Weighted cluster bounds for the Hubbard model of poly(2,5-pentalenylene ethynylene)

An infinite chain of C10H4 units is modelled by one π orbital on each of the sites A, B, C, D, E, F, G, L, M, O (carbon). Each cell's bonds, with the far end's cell offset in brackets, are of five types:
  α: M–O, with t = 3
  β: A–B, A–C, F–L, G–L, with t = 2.4
  γ: B–D, C–E, D–F, E–G, with t = 2.4
  δ: D–E, with t = 2.2
  ζ: L–M, O–A(1), with t = 2.2
Coordination numbers are 3 for A, D, E and L, and 2 for B, C, F, G, M and O.

  H = −Σ_bonds t T_ij + Σ_sites (U/2) q_i²,

with T_ij = Σ_σ (c†_iσ c_jσ + h.c.) and q_i = n_i − 1. Here U = 5. Energies are in eV. There is n = 1 electron per site, and e is the ground-state energy per site. How well do clusters of 2 to 7 sites, and stars, bound e from below?

Bounds are rounded outwards (lower ones down, upper ones up), and levels are rounded down unless marked “about”. Unless stated otherwise, gaps and percentages come from the printed numbers.

Single bonds. Sharing each site's terms equally among its bonds writes H as a sum of two-site operators h.
  α, 1 per cell (1 = M, 2 = O): h = −3 T_12 + 1.25(q_1² + q_2²). With N = 0 to 4 electrons the lowest levels are 2.5, −1.75, 1.25 − 0.25√601 ≥ −4.8789, −1.75 and 2.5.
  β, 4 per cell (1 = A, 2 = B): h = −2.4 T_12 + (5/6) q_1² + 1.25 q_2². The levels are 25/12, −1.3674, −3.8701, −1.3674 and 25/12.
  γ, 4 per cell (1 = B, 2 = D): h = −2.4 T_12 + 1.25 q_1² + (5/6) q_2². The levels are 25/12, −1.3674, −3.8701, −1.3674 and 25/12.
  δ, 1 per cell (1 = D, 2 = E): h = −2.2 T_12 + (5/6)(q_1² + q_2²). The levels are 5/3, −41/30, −3.6449, −41/30 and 5/3.
  ζ, 2 per cell (1 = L, 2 = M): h = −2.2 T_12 + (5/6) q_1² + 1.25 q_2². The levels are 25/12, −1.1682, −3.4800, −1.1682 and 25/12.
The minima add, so e ≥ [−4.8789 + 4 × (−3.8701) + 4 × (−3.8701) − 3.6449 + 2 × (−3.48)]/10 ≥ −4.6445.

Stars. Give each site its own terms and half of each of its bonds. Its neighbours then enter through a single orbital 2, with hopping ½√(Σt²).
  A and L: Σt² = 2 × 2.4² + 2.2², so h = −√4.09 T_12 + 2.5 q_1², with lowest level −2.9835 at N = 2.
  B, C, F and G: Σt² = 2 × 2.4², so h = −√2.88 T_12 + 2.5 q_1², with lowest level −2.3670 at N = 2.
  D and E: Σt² = 2 × 2.4² + 2.2², so h = −√4.09 T_12 + 2.5 q_1², with lowest level −2.9835 at N = 2.
  M and O: Σt² = 3² + 2.2², so h = −√3.46 T_12 + 2.5 q_1², with lowest level −2.6747 at N = 2.
So e ≥ [2 × (−2.9835) + 4 × (−2.3670) + 2 × (−2.9835) + 2 × (−2.6747)]/10 ≥ −2.6752.

Upper bounds come from trial states. Uncorrelated sites, filled at random so as to minimize just the on-site terms, have energy 0. A Hartree–Fock state (local spins up to 0.19, a net spin of 0.04 per site) gives e ≤ −2.0102. Matrix-product states of bond dimension 16, 40 and 100 give e ≤ −2.1181, −2.1574 and −2.1650. A gap is the distance from a lower bound to −2.1650, relative to the energy 2.1650 gained over the uncorrelated sites.

Anderson's clusters. Averaging a ground state over the lattice's symmetries keeps its energy and gives equivalent terms equal means. The equivalent sites are A ~ L, B ~ C ~ F ~ G, D ~ E and M ~ O. So if a cluster operator h has the same total coefficient, for each type of term, as one cell of H − μ Σ q_i, then 10e = ⟨h⟩, which is at least the lowest level λ of h over all sectors of particle number and Sᶻ. Each bound has its own best μ, and a cluster's means refer to a mixture of the lowest states of h with the right density. Several clusters (I, II, …) may share h, and then their λ add. In equal sharing, each of them counts once for every symmetric copy that it has per cell. The table gives the lower bound on e when each total is shared equally, and when the shares are optimized. Sites are named by position, so B1 is site B of cell 1.
row | sites | shape | bonds | largest sector | equal weights | optimized | gap | seconds
(a) | L0 M0 O0; A0 B0 D0; B0 D0 E0 | path; path; path | 1α 1ζ; 1β 1γ; 1γ 1δ | 9 | −3.3369 | −3.0497 | 41% | 0.1
(b) | F0 L0 M0 O0; B0 D0 E0 F0; A0 B0 C0 D0 | path; star; path | 1α 1β 1ζ; 2γ 1δ; 2β 1γ | 36 | −3.0494 | −2.7745 | 28% | 0.4
(c) | D0 F0 L0 M0 O0; A0 B0 C0 D0 E0; A0 B0 C0 D0 F0 | path; 5-ring; path | 1α 1β 1γ 1ζ; 2β 2γ 1δ; 2β 2γ | 100 | −2.8466 | −2.5868 | 19% | 0.8
(d) | D0 F0 L0 M0 O0; A0 B0 D0 E0 F0; F0 G0 L0 M0 O0 | path; tree; tree | 1α 1β 1γ 1ζ; 1β 2γ 1δ; 1α 2β 1ζ | 100 | −2.8295 | −2.5572 | 18% | 1
(e) | D0 E0 F0 L0 M0 O0; A0 B0 C0 D0 E0 F0 | path; 5-ring, one dangling site | 1α 1β 1γ 1δ 1ζ; 2β 3γ 1δ | 400 | −2.7427 | −2.5217 | 16% | 1
(f) | D0 E0 F0 G0 L0 M0 O0; A0 B0 C0 D0 E0 F0 G0 | 5-ring, two dangling sites; 5-ring, two dangling sites | 1α 2β 2γ 1δ 1ζ; 2β 4γ 1δ | 1225 | −2.5097 | −2.3783 | 9.9% | 2

Number the sites as listed, from 1. Row (a) has bonds α 23, ζ 12 in I, β 12, γ 23 in II and γ 12, δ 23 in III. Its optimized weights, at μ = 0, round to
  h on I = −3 T_23 − 4.4 T_12 + 2.03 q_1² + 5.34 q_2² − 0.34 q_3².
  h on II = −9.6 T_12 − 7.58 T_23 + 2.97 q_1² + 10.41 q_2² − 0.81 q_3².
  h on III = −2.02 T_12 − 2.2 T_23 − 0.41 q_1² + 4.91 q_2² + 0.9 q_3².
With 0, 1, 2, … electrons the lowest levels are about 7.03, −2.02, −7.670, −7.671, −7.670, −2.02, 7.03 on I; 12.57, −6.47, −18.90, −18.974, −18.90, −6.47, 12.57 on II; 5.40, −0.99, −3.852, −3.852, −3.852, −0.99, 5.40 on III. The proved minima give e ≥ [−7.6707 − 18.9741 − 3.8525]/10 ≥ −3.0498. A separate certificate, not shown, has less rounded coefficients, and its own minima over all particle numbers give −3.0497.

Row (f) has bonds α 67, β 35 45, γ 13 24, δ 12, ζ 56 in I and β 12 13, γ 24 35 46 57, δ 45 in II. In its certificate, at μ = −0.48, h is the sum over rows of the coefficient times the average of the operators.
operators | equal share | mean at equal shares (uncertified) | optimized coefficient, rounded
T_ij on β bonds, total −9.6:
  I: T_35, T_45 | 1/2 | 0.87 | −7.6
  II: T_12, T_13 | 1/2 | 1.28 | −2
T_ij on γ bonds, total −9.6:
  I: T_13, T_24 | 1/3 | 1.52 | −3.29
  II: T_24, T_35 | 1/3 | 0.92 | −3.84
  II: T_46, T_57 | 1/3 | 1.51 | −2.47
T_ij on δ bonds, total −2.2:
  I: T_12 | 1/2 | 0.54 | −1
  II: T_45 | 1/2 | 0.46 | −1.2
q_i² on A and L, total 5:
  I: q_5² | 1/2 | 0.41 | 4.49
  II: q_1² | 1/2 | 0.37 | 0.51
q_i² on B, C, F and G, total 10:
  I: q_3², q_4² | 1/3 | 0.36 | 6.38
  II: q_2², q_3² | 1/3 | 0.34 | 3.16
  II: q_6², q_7² | 1/3 | 0.28 | 0.46
q_i² on D and E, total 5:
  I: q_1², q_2² | 1/2 | 0.33 | 0.45
  II: q_4², q_5² | 1/2 | 0.37 | 4.55
q_i² on M and O, total 5:
  I: q_6² | 1/2 | 0.40 | 4.25
  I: q_7² | 1/2 | 0.27 | 0.75
q_i on A and L, total 0.96:
  I: q_5 | 1/2 | −0.02 | 0.94
  II: q_1 | 1/2 | 0.003 | 0.02
q_i on B, C, F and G, total 1.92:
  I: q_3, q_4 | 1/3 | 0.06 | 2.23
  II: q_2, q_3 | 1/3 | 0.03 | 0.2
  II: q_6, q_7 | 1/3 | −0.04 | −0.51
q_i on D and E, total 0.96:
  I: q_1, q_2 | 1/2 | 0.02 | 1.3
  II: q_4, q_5 | 1/2 | 0.01 | −0.34
q_i on M and O, total 0.96:
  I: q_6 | 1/2 | −0.03 | 0.51
  I: q_7 | 1/2 | −0.04 | 0.45
The terms that leave no choice add −3 T_67 − 4.4 T_56 on I.
The levels are about 10.89, 0.45, −7.92, −11.49, −14.11, −15.60, −15.93, −16.049, −16.049, −12.96, −9.81, −5.43, −0.45, 9.59, 21.75 on I; 9.31, 4.19, −0.24, −2.99, −5.32, −6.49, −7.44, −7.735, −7.733, −7.28, −6.64, −3.95, −0.87, 3.25, 8.05 on II. The proved minima give e ≥ [−16.0494 − 7.7352]/10 ≥ −2.3785. A separate certificate with less rounded coefficients gives −2.3783. Equal weights let ⟨T_13⟩ in I exceed ⟨T_24⟩ in II by 0.60, and the optimum brings both to about 1.28.

Reweighting (f) gains 0.1314, or 38% of its gap at equal weights. By the unrounded bounds of separate runs, reweighting only T_ij gives 47% of that gain, only q_i² gives 20% and only q_i gives 5%. Reweighting all but T_ij gives 28%, all but q_i² gives 52% and all but q_i gives 84%.

The gap 0.2133 of (f) splits among the terms of H by the difference of their uncertified means:
term | coefficient per site | mean in the bound | in the best trial state | part of the gap
T_ij on α bonds | −0.3 | 1.56731 | 1.51531 | 0.0156
T_ij on β bonds | −0.96 | 1.08113 | 1.01625 | 0.0623
T_ij on γ bonds | −0.96 | 1.28369 | 1.14110 | 0.1369
T_ij on δ bonds | −0.22 | 0.45934 | 0.54942 | −0.0198
T_ij on ζ bonds | −0.44 | 0.99509 | 0.85279 | 0.0626
q_i² on A and L | 0.5 | 0.38712 | 0.36064 | −0.0132
q_i² on B, C, F and G | 1 | 0.34504 | 0.31935 | −0.0257
q_i² on D and E | 0.5 | 0.36010 | 0.35598 | −0.0021
q_i² on M and O | 0.5 | 0.36479 | 0.35817 | −0.0033

Result: −2.3783 ≤ e ≤ −2.1650 eV, a gap of 9.9%. The lower bound comes from the separate certificate for row (f). The best mean-field energy found, −2.0102, is too high by 0.1548 to 0.3681.